A pentagon in the magnetic field B = 8

The vertices are (0, 0), (2, 0), (2, 2), (1, 2) and (0, 1). Bound the lowest eigenvalue λ₁ of the continuum (−i∇ − A)², with curl A = B and hard walls.

Bounds, including that on |A|, are rounded outwards (lower ones down, upper ones up). Percentages come from the printed bounds.

The flux is 8×3.5/2π = 4.46 quanta. Take A = B(−0.5y + 0.5, 0.5x − 0.5).

corner | A/B | squared
(0, 0) | (0.5, −0.5) | 0.5
(2, 0) | (0.5, 0.5) | 0.5
(2, 2) | (−0.5, 0.5) | 0.5
(1, 2) | (−0.5, 0) | 0.25
(0, 1) | (0, −0.5) | 0.25

So |A| ≤ 0.708B, and by the triangle inequality no √λₙ moves faster than 0.708 per unit of B. If the bound so carried for level n exceeds Ritz value n − 1, Lehmann–Goerisch restores tight lower bounds below n. Each step thus spends at least one level. At B = 0, where Lehmann–Goerisch starts the chain from Liu's bound on a higher level, 5.7610 ≤ λ₁ ≤ 5.7611. Each row carries one bound to the next field, checks it against the Ritz value below it, and encloses λ₁ there.

at the old B | new B | carried bound | Ritz | λ₁
λ₃₆ ≥ 155.2 | 0.05 | (√155.2 − 0.0354)² ≥ 154.3 | λ₃₅ ≤ 150.5 | 5.761 to 5.762
λ₃₅ ≥ 149.0 | 0.1 | (√149.0 − 0.0354)² ≥ 148.1 | λ₃₄ ≤ 145.2 | 5.761 to 5.762
λ₃₄ ≥ 142.6 | 0.15 | (√142.6 − 0.0354)² ≥ 141.7 | λ₃₃ ≤ 140.4 | 5.762 to 5.763
λ₃₂ ≥ 134.7 | 0.45 | (√134.7 − 0.2124)² ≥ 129.8 | λ₃₁ ≤ 128.3 | 5.772 to 5.773
λ₂₈ ≥ 124.2 | 0.75 | (√124.2 − 0.2124)² ≥ 119.5 | λ₂₇ ≤ 117.7 | 5.791 to 5.792
λ₂₆ ≥ 115.5 | 1.05 | (√115.5 − 0.2124)² ≥ 110.9 | λ₂₅ ≤ 109.5 | 5.821 to 5.822
λ₂₅ ≥ 108.6 | 1.5 | (√108.6 − 0.3186)² ≥ 102.0 | λ₂₄ ≤ 101.0 | 5.883 to 5.884
λ₂₃ ≥ 99.44 | 1.7 | (√99.44 − 0.1416)² ≥ 96.63 | λ₂₂ ≤ 96.06 | 5.918 to 5.919
λ₂₁ ≥ 94.74 | 1.85 | (√94.74 − 0.1062)² ≥ 92.68 | λ₂₀ ≤ 91.92 | 5.947 to 5.948
λ₂₀ ≥ 91.24 | 2.2 | (√91.24 − 0.2478)² ≥ 86.56 | λ₁₉ ≤ 85.89 | 6.023 to 6.024
λ₁₉ ≥ 85.44 | 2.7 | (√85.44 − 0.354)² ≥ 79.02 | λ₁₈ ≤ 78.62 | 6.155 to 6.156
λ₁₈ ≥ 78.03 | 2.85 | (√78.03 − 0.1062)² ≥ 76.16 | λ₁₇ ≤ 75.35 | 6.200 to 6.201
λ₁₆ ≥ 73.91 | 3.15 | (√73.91 − 0.2124)² ≥ 70.30 | λ₁₅ ≤ 69.92 | 6.296 to 6.297
λ₁₅ ≥ 69.49 | 3.55 | (√69.49 − 0.2832)² ≥ 64.84 | λ₁₄ ≤ 64.28 | 6.438 to 6.439
λ₁₄ ≥ 64.10 | 3.75 | (√64.10 − 0.1416)² ≥ 61.85 | λ₁₃ ≤ 61.18 | 6.514 to 6.515
λ₁₃ ≥ 61.08 | 4.25 | (√61.08 − 0.354)² ≥ 55.67 | λ₁₂ ≤ 55.34 | 6.723 to 6.724
λ₁₂ ≥ 55.25 | 4.45 | (√55.25 − 0.1416)² ≥ 53.16 | λ₁₁ ≤ 52.72 | 6.814 to 6.815
λ₁₁ ≥ 52.52 | 4.95 | (√52.52 − 0.354)² ≥ 47.51 | λ₁₀ ≤ 46.98 | 7.055 to 7.056
λ₁₀ ≥ 46.89 | 5.1 | (√46.89 − 0.1062)² ≥ 45.44 | λ₉ ≤ 45.05 | 7.132 to 7.133
λ₉ ≥ 44.98 | 5.7 | (√44.98 − 0.4248)² ≥ 39.46 | λ₈ ≤ 38.87 | 7.458 to 7.459
λ₈ ≥ 38.82 | 6.1 | (√38.82 − 0.2832)² ≥ 35.37 | λ₇ ≤ 34.85 | 7.692 to 7.693
λ₇ ≥ 34.79 | 6.55 | (√34.79 − 0.3186)² ≥ 31.13 | λ₆ ≤ 30.79 | 7.970 to 7.971
λ₆ ≥ 30.76 | 7.1 | (√30.76 − 0.3894)² ≥ 26.59 | λ₅ ≤ 26.43 | 8.330 to 8.331
λ₅ ≥ 26.39 | 7.7 | (√26.39 − 0.4248)² ≥ 22.20 | λ₄ ≤ 21.88 | 8.747 to 8.748
λ₄ ≥ 21.85 | 8 | (√21.85 − 0.2124)² ≥ 19.90 | λ₃ ≤ 15.77 | 8.96471 to 8.96477

After 25 steps with 661 quintic functions (7.5 s), 8.96471 ≤ λ₁ ≤ 8.96477, a width of 0.0019% of the magnetic shift, which is about 8.96477 − 5.7610 = 3.20377. Also 11.53 ≤ λ₂ ≤ 11.54 and 15.76 ≤ λ₃ ≤ 15.77. The Landau bound λ₁ ≥ B reaches 89% of λ₁, and the diamagnetic bound, which is the field-free 5.7610, reaches 64%. Uncertified, the field-free state has the position covariance C ≈ [0.117, 0.020; 0.020, 0.117], so its shift B² det C/tr C ≈ 3.63 in the best linear gauge is 1.13 times the true one.